Lehmann's and Ritz's bounds from two functions for a quadratic-plus-sextic potential in two dimensions

(a) A particle in two dimensions has H = −∇² + V with V = r⁶/10 + r²/4 (ħ²/2m = 1). E₀ < E₁ < … are its levels with angular momentum ℓ = 1. Enclose E₀ and E₁ with 2 × 2 matrices.
(b) As in (a), with ℓ = 3.

Bounds, including those on roots, are rounded outwards (lower ones down, upper ones up). Percentage gaps come from the rounded numbers as printed.

(a) Writing ψ = re^(iθ)f(r) makes f a radial function in 4 dimensions, with ∇²f = f″ + 3f′/r and weight r³.

The harmonic potential V₀ = 4r² has levels eₙ = 2(4n + 4). Since
  V − V₀ + 71/8 = r⁶/10 − 15r²/4 + 71/8 = (r² − 7/2)²(r²/10 + 53/80) + (3/80)(r² − 9/2)² ≥ 0
min–max gives E₂ ≥ 24 − 71/8 = 121/8.

Put K = H − 121/8, and take χ₁ = φ = e^(−r²) and χ₂ = r²φ. Then Kχ₁ = (r⁶/10 − 15r²/4 − 57/8)φ and Kχ₂ = (r⁸/10 − 15r⁴/4 + 7r²/8 − 8)φ. Averaging over the normalized φ², ⟨rⁿ⁺²⟩/⟨rⁿ⟩ = (n + 4)/4, so ⟨r²⟩ = 1, ⟨r⁴⟩ = 3/2, ⟨r⁶⟩ = 3, ⟨r⁸⟩ = 15/2, ⟨r¹⁰⟩ = 45/2, ⟨r¹²⟩ = 315/4, ⟨r¹⁴⟩ = 315 and ⟨r¹⁶⟩ = 2835/2. Then
  A₁₁ = (χ₁, Kχ₁) = ⟨r⁶/10 − 15r²/4 − 57/8⟩ = 3/10 − 15/4 − 57/8 = −423/40
  A₁₂ = (χ₁, Kχ₂) = ⟨r⁸/10 − 15r⁴/4 + 7r²/8 − 8⟩ = 3/4 − 45/8 + 7/8 − 8 = −12
  A₂₂ = (χ₂, Kχ₂) = ⟨r¹⁰/10 − 15r⁶/4 + 7r⁴/8 − 8r²⟩ = 9/4 − 45/4 + 21/16 − 8 = −251/16
  B₁₁ = (Kχ₁, Kχ₁) = ⟨r¹²/100 − 3r⁸/4 − 57r⁶/40 + 225r⁴/16 + 855r²/16 + 3249/64⟩ = 63/80 − 45/8 − 171/40 + 675/32 + 855/16 + 3249/64 = 37179/320
  B₁₂ = (Kχ₁, Kχ₂) = ⟨r¹⁴/100 − 3r¹⁰/4 − 5r⁸/8 + 1061r⁶/80 + 375r⁴/16 + 1521r²/64 + 57⟩ = 63/20 − 135/8 − 75/16 + 3183/80 + 1125/32 + 1521/64 + 57 = 8787/64
  B₂₂ = (Kχ₂, Kχ₂) = ⟨r¹⁶/100 − 3r¹²/4 + 7r¹⁰/40 + 997r⁸/80 − 105r⁶/16 + 3889r⁴/64 − 14r² + 64⟩ = 567/40 − 945/16 + 63/16 + 2991/32 − 315/16 + 11667/128 − 14 + 64 = 111347/640
and the overlaps are S = [[1, 1], [1, 3/2]]. A is negative definite, with determinant 14013/640.

Write E = 121/8 − s. Ritz's det(A + sS) = 0 is 320s² − 4832s + 14013 = 0, with roots of at least 11.184 and 3.915. Lehmann's det(B + sA) = 0 is 498240s² − 8359312s + 31022407 = 0, with roots of at most 11.237 and 5.542. The latter is Ritz's method for 1/K on the vectors Kχ, and gives lower bounds on E₀ and E₁, since K has no third negative level.

So 3.888 ≤ E₀ ≤ 3.941 and 9.583 ≤ E₁ ≤ 11.210, gaps of 0.79% and 24% of the numerical spacing. The uncertified numerical values are 3.9226 and 10.6556.

(b) Writing ψ = r³e^(3iθ)f(r) makes f a radial function in 8 dimensions, with ∇²f = f″ + 7f′/r and weight r⁷.

The harmonic potential V₀ = 4r² has levels eₙ = 2(4n + 8). Since
  V − V₀ + 71/8 = r⁶/10 − 15r²/4 + 71/8 = (r² − 7/2)²(r²/10 + 53/80) + (3/80)(r² − 9/2)² ≥ 0
min–max gives E₂ ≥ 32 − 71/8 = 185/8.

Put K = H − 185/8, and take χ₁ = φ = e^(−r²) and χ₂ = r²φ. Then Kχ₁ = (r⁶/10 − 15r²/4 − 57/8)φ and Kχ₂ = (r⁸/10 − 15r⁴/4 + 7r²/8 − 16)φ. Averaging over the normalized φ², ⟨rⁿ⁺²⟩/⟨rⁿ⟩ = (n + 8)/4, so ⟨r²⟩ = 2, ⟨r⁴⟩ = 5, ⟨r⁶⟩ = 15, ⟨r⁸⟩ = 105/2, ⟨r¹⁰⟩ = 210, ⟨r¹²⟩ = 945, ⟨r¹⁴⟩ = 4725 and ⟨r¹⁶⟩ = 51975/2. Then
  A₁₁ = (χ₁, Kχ₁) = ⟨r⁶/10 − 15r²/4 − 57/8⟩ = 3/2 − 15/2 − 57/8 = −105/8
  A₁₂ = (χ₁, Kχ₂) = ⟨r⁸/10 − 15r⁴/4 + 7r²/8 − 16⟩ = 21/4 − 75/4 + 7/4 − 16 = −111/4
  A₂₂ = (χ₂, Kχ₂) = ⟨r¹⁰/10 − 15r⁶/4 + 7r⁴/8 − 16r²⟩ = 21 − 225/4 + 35/8 − 32 = −503/8
  B₁₁ = (Kχ₁, Kχ₁) = ⟨r¹²/100 − 3r⁸/4 − 57r⁶/40 + 225r⁴/16 + 855r²/16 + 3249/64⟩ = 189/20 − 315/8 − 171/8 + 1125/16 + 855/8 + 3249/64 = 56529/320
  B₁₂ = (Kχ₁, Kχ₂) = ⟨r¹⁴/100 − 3r¹⁰/4 − 5r⁸/8 + 997r⁶/80 + 375r⁴/16 + 3441r²/64 + 114⟩ = 189/4 − 315/2 − 525/16 + 2991/16 + 1875/16 + 3441/32 + 114 = 12243/32
  B₂₂ = (Kχ₂, Kχ₂) = ⟨r¹⁶/100 − 3r¹²/4 + 7r¹⁰/40 + 869r⁸/80 − 105r⁶/16 + 7729r⁴/64 − 28r² + 256⟩ = 2079/8 − 2835/4 + 147/4 + 18249/32 − 1575/16 + 38645/64 − 56 + 256 = 55267/64
and the overlaps are S = [[1, 2], [2, 5]]. A is negative definite, with determinant 3531/64.

Write E = 185/8 − s. Ritz's det(A + sS) = 0 is 64s² − 1120s + 3531 = 0, with roots of at least 13.375 and 4.125. Lehmann's det(B + sA) = 0 is 376640s² − 8240912s + 42122421 = 0, with roots of at most 13.75 and 8.14.

So 9.37 ≤ E₀ ≤ 9.75 and 14.98 ≤ E₁ ≤ 19.00, gaps of 4.3% and 45% of the numerical spacing. The uncertified numerical values are 9.622 and 18.466.